Replacing the long-range repulsion in a C₁₁H₁₁ radical with one hexagon by a short-range lower bound

The molecule is C₁₁H₁₁, with the SMILES [CH2]c1ccccc1C=CC=C. Its 11 carbons, numbered in that order, have one π orbital each, and the 11 bonds are 1–2–…–11 and 2–7. The Hamiltonian is H = −t Σ hᵢⱼ + U Σ nᵢ↑nᵢ↓ + Σ Vᵢⱼ(nᵢ − 1)(nⱼ − 1), where hᵢⱼ = Σσ (c†ᵢσ cⱼσ + h.c.) hops along a bond. Here t = 2.4 eV and U = 11.13 eV. The geometry is idealized as flat, with bonds of 1.4 Å, regular rings, radial bonds from the rings and 120° angles in the chains; 2–7–8–9, 7–8–9–10 and 8–9–10–11 are trans. The last sum has each pair of atoms once. At r Å apart, Vᵢⱼ is the Mataga–Nishimoto form U/(1 + Ur/14.4) rounded to 0.01 eV, which at the shortest distances gives 5.35 eV at 1.40 Å, 3.87 eV at 2.425 Å and 3.52 eV at 2.80 Å.

E₀ is the lowest energy of this finite Pariser–Parr–Pople model with 11 π electrons. How much of the repulsion can a short-range model keep, while staying below it as an operator?

Bounds are rounded outwards (lower ones down, upper ones up), and the uniform repulsion W is rounded down. Errors come from the printed numbers.

Up to one-body terms the repulsion is ½Σᵢⱼ Vᵢⱼnᵢnⱼ, with Vᵢᵢ = U. Some of its rows are:
atom 1: 11.13, 5.35, 3.87, 2.88, 2.62, 2.88, 3.87, 3.52, 2.62, 2.27, 1.87
atom 2: 5.35, 11.13, 5.35, 3.87, 3.52, 3.87, 5.35, 3.87, 2.88, 2.34, 1.95
atom 3: 3.87, 5.35, 11.13, 5.35, 3.87, 3.52, 3.87, 2.88, 2.34, 1.95, 1.68
atom 4: 2.88, 3.87, 5.35, 11.13, 5.35, 3.87, 3.52, 2.62, 2.27, 1.87, 1.65
atom 5: 2.62, 3.52, 3.87, 5.35, 11.13, 5.35, 3.87, 2.88, 2.62, 2.09, 1.87
atom 6: 2.88, 3.87, 3.52, 3.87, 5.35, 11.13, 5.35, 3.87, 3.52, 2.62, 2.27

Put xᵢ = nᵢ − 1, so that Σxᵢ = 0; all eigenvalues below are on such neutral vectors. If V − W is positive semidefinite on them, dropping ½x·(V − W)x can only lower the energy. This is Onsager's argument, and it leaves the repulsion W and a one-body potential. The simpler model's ground state, tried in the full H, also gives an upper bound. A uniform on-site W can be as large as V's least eigenvalue, 4.511 eV, whose charge pattern is (0.16, −0.48, 0.30, −0.26, 0.27, −0.35, 0.54, −0.28, 0.15, −0.05, 0.01). With W = 4.51 eV, the dropped term's mean in H's numerical ground state is spread over V's eigenvectors as follows.

eigenvalue v | ⟨x²⟩ along it | ½(v − 4.51)⟨x²⟩
4.511 | 0.5948 | 0.0003
4.974 | 0.5145 | 0.119
5.138 | 0.4611 | 0.145
5.323 | 0.4533 | 0.184
5.887 | 0.4122 | 0.284
6.672 | 0.2735 | 0.296
7.449 | 0.2034 | 0.299
9.913 | 0.1425 | 0.385
10.881 | 0.1357 | 0.432
16.230 | 0.0390 | 0.229

A small semidefinite program then chooses, for each of three ranges, a W that is positive semidefinite on neutral vectors and makes that mean nearly least, and V − W ⪰ 0 is checked exactly after rounding. The longest-ranged W is not shown. The table has each entry where some W isn't 0.

atom or pair | V | W on-site | W up to one bond
1 | 11.13 | 7.16 | 6.37
2 | 11.13 | 3.31 | 5.91
3 | 11.13 | 5.82 | 6.54
4 | 11.13 | 3.79 | 7.01
5 | 11.13 | 5.39 | 6.69
6 | 11.13 | 4.09 | 6.38
7 | 11.13 | 4.54 | 6.31
8 | 11.13 | 4.40 | 5.99
9 | 11.13 | 5.26 | 5.46
10 | 11.13 | 4.33 | 6.50
11 | 11.13 | 6.82 | 7.80
1–2 | 5.35 | 0 | 0.62
2–3 | 5.35 | 0 | 0.93
2–7 | 5.35 | 0 | 0.97
3–4 | 5.35 | 0 | 1.36
4–5 | 5.35 | 0 | 1.34
5–6 | 5.35 | 0 | 1.15
6–7 | 5.35 | 0 | 0.97
7–8 | 5.35 | 0 | 0.89
8–9 | 5.35 | 0 | 0.47
9–10 | 5.35 | 0 | 0.50
10–11 | 5.35 | 0 | 1.56

Each interacting model's energy is certified by Barta's inequality in Lieb's cone of spin-reflection-positive states, in about 2.0 s. The best determinant found gives −17.813 eV, which is 2.144 eV above the last row's upper bound. Errors are measured from that bound, as shares of this correlation energy.

W | largest eigenvalue of V − W | dropped term's mean in H's state | Σ⟨nᵢ↑nᵢ↓⟩ in the simpler model | E₀ ≥ | E₀ ≤ | lower bound's error
none (Hartree) | 16.23 | 9.656 | 2.69 | −32.981 | −16.403 | 607%
uniform on-site | 11.72 | 2.373 | 1.89 | −22.659 | −19.558 | 126%
on-site | 11.19 | 1.870 | 1.81 | −22.080 | −19.653 | 99%
up to one bond | 7.98 | 0.768 | 1.71 | −20.777 | −19.897 | 38%
up to two bonds | 4.51 | 0.357 | 1.65 | −20.331 | −19.940 | 17%
all of V | 0.00 | 0.000 | 1.61 | −19.958 | −19.957 | –

Cutting V off in the fluctuations x, while keeping the one-body potential, isn't safe. Taking U alone or U and the bonds' Vᵢⱼ as W leaves least eigenvalues of −6.62 and −8.22 eV in V − W, and gives energies of about −13.578 and −20.214 eV, the first of which is above E₀.